Lowest level of a polyomino of 18 squares with free, repulsive and attractive walls

· · · · A · ·
· · · B C D ·
· · E F G H ·
· I J K · L M
N O P Q · · ·
· R · · · · ·

In the union of these 18 unit squares, a particle has the energy ∫|∇ψ|² + ∮αψ², so that ∂ψ/∂n + αψ = 0 on the boundary. Here α = −2 along the top of E and the left of B; α = 2 along the right of R, the bottom of G and the top of M; and α = 0 (free, or Neumann) on every other wall. Bound the lowest eigenvalue λ, in the continuum, and decide its sign. Where is the coarse lower bound's slack?

Bounds are rounded outwards (lower ones down, upper ones up). Gaps come from the printed numbers.

A constant ψ gives λ ≤ (2×3 − 2×2)/18 = 1/9. Along a straight run of squares, the energy per unit probability is at least the lowest level of an interval with the same length and end coefficients.

direction | runs | length | α at the ends | level ≥
along x | A | 1 | 0, 0 | 0
along x | BCD | 3 | −2, 0 | −4.001
along x | EFGH, NOPQ | 4 | 0, 0 | 0
along x | IJK | 3 | 0, 0 | 0
along x | LM | 2 | 0, 0 | 0
along x | R | 1 | 0, 2 | 1.159
along y | ACG | 3 | 0, 2 | 0.202
along y | BFKQ | 4 | 0, 0 | 0
along y | DHL, IOR | 3 | 0, 0 | 0
along y | EJP | 3 | −2, 0 | −4.001
along y | M | 1 | 0, 2 | 1.159
along y | N | 1 | 0, 0 | 0

No square's two runs are cheaper than B's, so slicing gives λ ≥ −4.001.

From above, try a piecewise bilinear ψ with these corner values:

 ·  ·  ·  ·  0  0  ·  ·
 ·  ·  · 20  2  0  0  ·
 ·  · 20 12  2  0  0  ·
 ·  0  2  2  1  0  0  0
 0  0  0  0  0  0  0  0
 0  0  0  0  0  ·  ·  ·
 ·  0  0  ·  ·  ·  ·  ·

Summed over A to R, ∫|∇ψ|² = (16 + 1336 + 24 + 0 + 1336 + 444 + 16 + 0 + 16 + 24 + 16 + 0 + 0 + 0 + 0 + 0 + 0 + 0)/6 = 538 and ∫ψ² = (16 + 3568 + 48 + 0 + 3568 + 852 + 28 + 0 + 16 + 48 + 28 + 0 + 0 + 0 + 0 + 0 + 0 + 0)/36 = 227. The integral of ψ² is 1568/3 where α = −2 and 1/3 where α = 2. So λ ≤ −1520/681 ≤ −2.232.

Hersch's method gives each shared edge its own number p, and adds p∫ψ² over that edge to the energy on one side and −p∫ψ² on the other, which changes nothing in total. Each square then separates into intervals with these Robin coefficients at their ends (α at walls), and λ is at least the lowest square's level. The table gives each interval's two coefficients and its ground state, with rounded constants and coordinates measured within the square, and adds up the exact levels, each rounded down.

square | x ends: ground state | y ends: ground state | level ≥
A | (0, 0): 1 | (−1.66, 0): cosh(1.76(1−y)) | −3.102
B | (−2, 2.2): sinh(2.00(1−x) + 1.5) | (1.28, 0): cos(0.938(1−y)) | −3.986 + 0.880 = −3.106
C | (−2.2, 1.7): cosh(2.21(1−x) + 1.0) | (0.64, 1.66): cos(1.34y − 0.45) | −4.871 + 1.791 = −3.080
D | (−1.7, 0): cosh(1.80(1−x)) | (0.13, 0): cos(0.353(1−y)) | −3.227 + 0.124 = −3.103
E | (0, 1.27): cos(0.936x) | (2.24, −2): sinh(2.00y + 1.4) | 0.875 − 3.983 = −3.108
F | (−1.27, 1.78): sinh(1.23(1−x) + 0.85) | (1.52, −1.28): sinh(1.26y + 1.2) | −1.516 − 1.591 = −3.107
G | (−1.78, 1.94): sinh(1.78(1−x) + 1.6) | (2, −0.64): sin(0.234y + 0.12) | −3.153 + 0.054 = −3.099
H | (−1.94, 0): cosh(2.01(1−x)) | (2, −0.13): sin(0.983y + 0.46) | −4.044 + 0.965 = −3.079
I | (0, −1.99): cosh(2.06x) | (1.91, 0): cos(1.06(1−y)) | −4.229 + 1.129 = −3.100
J | (1.99, 0.65): cos(1.40x − 0.96) | (1.69, −2.24): cosh(2.25y + 0.98) | 1.946 − 5.050 = −3.104
K | (−0.65, 0): cosh(0.905(1−x)) | (1.71, −1.52): sinh(1.51y + 1.4) | −0.819 − 2.283 = −3.102
L | (0, 2): cos(1.08x) | (0, −2): cosh(2.07y) | 1.159 − 4.266 = −3.107
M | (−2, 0): cosh(2.07(1−x)) | (0, 2): cos(1.08y) | −4.266 + 1.159 = −3.107
N | (0, −1.66): cosh(1.76x) | (0, 0): 1 | −3.102
O | (1.66, −0.32): sin(0.743x + 0.42) | (2, −1.91): sinh(1.91y + 1.9) | 0.552 − 3.641 = −3.089
P | (0.32, −0.17): cos(0.302x − 0.81) | (0, −1.69): cosh(1.79y) | 0.091 − 3.195 = −3.104
Q | (0.17, 0): cos(0.401(1−x)) | (0, −1.71): cosh(1.81y) | 0.160 − 3.259 = −3.099
R | (0, 2): cos(1.08x) | (0, −2): cosh(2.07y) | 1.159 − 4.266 = −3.107

Hence λ ≥ −3.108, set by E. Subdividing tightens this. Each row below uses the optimal p on its grid for the lower bound, and Rayleigh–Ritz with piecewise biquadratic functions for the upper one. The best trial state's kinetic energy is 4.32. Graded parts grow as 1:3:5:… from both ends.

parts per side | numbers p | functions | lower | upper | gap/kinetic energy | time
1 | 22 | 101 | −3.107 | −3.011 | 2.2% | 6 ms
2 equal | 116 | 345 | −3.091 | −3.071 | 0.46% | 10 ms
4 graded | 520 | 1265 | −3.0824 | −3.0773 | 0.12% | 40 ms
8 graded | 2192 | 4833 | −3.0798 | −3.0785 | 0.030% | 0.1 s
16 graded | 8992 | 18881 | −3.07898 | −3.07869 | 0.0067% | 0.7 s

The attraction pulls λ below zero, which the bilinear trial state is the first to prove.

With undivided squares, the best p makes all 18 levels equal, and their Lagrange multipliers act as probabilities. On the best trial state the 18 inequalities have a total slack of −3.07869 − (−3.107) ≈ 0.028. The shares, uncertified, are:

square | multiplier | trial probability | slack
B | 44.9% | 45.5% | 14.5%
E | 45.3% | 45.5% | 14.9%
F | 7.4% | 6.8% | 39.4%
C | 0.7% | 0.7% | 5.8%
J | 0.7% | 0.7% | 6.8%
K | 0.4% | 0.3% | 2.1%
A | 0.1% | 0.1% | 9.6%
I | 0.1% | 0.1% | 6.5%
the other ten together | 0.4% | 0.3% | 0.4%